Squares of differential operators for a position-dependent mass

(a) On the line, with p = −i d/dx, let H = (1/2)px²p + p² + 3x² + 2x. Enclose E₀, the infimum of ⟨H⟩.
(b) As in (a), with H = (1/2)px²p + p² + 3x² + 4x.

Bounds are rounded outwards (lower ones down, upper ones up). Gaps and percentages come from the rounded numbers as printed.

(a) H is real, so take ψ real. Products are reduced by parts: ∫fψψ′ = −½∫f′ψ².

The squares
  (1/2)‖xψ′‖² = ⟨(1/2)px²p⟩
  ‖ψ′ + (27/16)xψ + (9/16)ψ‖² = ⟨p² + (729/256)x² + (243/128)x − 351/256⟩
  (39/256)‖xψ + (1/3)ψ‖² = ⟨(39/256)x² + (13/128)x + 13/768⟩
add up to ⟨H − 65/48⟩, so E₀ ≥ 65/48 > 1.354.

Mixing xψ′ into the squares does better:
  (1/2)‖xψ′ − (2/3)xψ + (1/2)ψ‖² = ⟨(1/2)px²p + (2/9)x² + (1/3)x − 1/8⟩
  ‖ψ′ + (5/3)xψ + (1/2)ψ‖² = ⟨p² + (25/9)x² + (5/3)x − 17/12⟩
These add up to ⟨H − 37/24⟩, so E₀ ≥ 37/24 > 1.541.

The state e^(−3(x + 1/4)²/4) has ⟨px²p⟩ = 51/64, ⟨p²⟩ = 3/4, ⟨x²⟩ = 19/48 and ⟨x⟩ = −1/4, so E₀ ≤ 51/128 + 3/4 + 19/16 − 1/2 = 235/128 < 1.836.

So 1.541 ≤ E₀ ≤ 1.836, a gap of 16% of the height above the least value of H's Weyl symbol (1.87). Numerically (uncertified) E₀ ≈ 1.7878. On the same scale the lower bounds 1.354 and 1.541 miss it by 23% and 13%, and the upper by 2.6%.

(b) The squares
  (1/2)‖xψ′‖² = ⟨(1/2)px²p⟩
  ‖ψ′ + (27/16)xψ + (9/8)ψ‖² = ⟨p² + (729/256)x² + (243/64)x − 27/64⟩
  (39/256)‖xψ + (2/3)ψ‖² = ⟨(39/256)x² + (13/64)x + 13/192⟩
add up to ⟨H − 17/48⟩, so E₀ ≥ 17/48 > 0.35.

Mixing xψ′ into the squares does better:
  (1/2)‖xψ′ − (2/3)xψ‖² = ⟨(1/2)px²p + (2/9)x² + (2/3)x⟩
  ‖ψ′ + (5/3)xψ + ψ‖² = ⟨p² + (25/9)x² + (10/3)x − 2/3⟩
These add up to ⟨H − 2/3⟩, so E₀ ≥ 2/3 > 0.66.

The state e^(−3(x + 1/2)²/4) has ⟨px²p⟩ = 15/16, ⟨p²⟩ = 3/4, ⟨x²⟩ = 7/12 and ⟨x⟩ = −1/2, so E₀ ≤ 15/32 + 3/4 + 7/4 − 2 = 31/32 < 0.97.

So 0.66 ≤ E₀ ≤ 0.97, a gap of 16% of the height above the least value of H's Weyl symbol (1.97). Numerically (uncertified) E₀ ≈ 0.889. On the same scale the lower bounds 0.35 and 0.66 miss it by 27% and 12%, and the upper by 4.1%.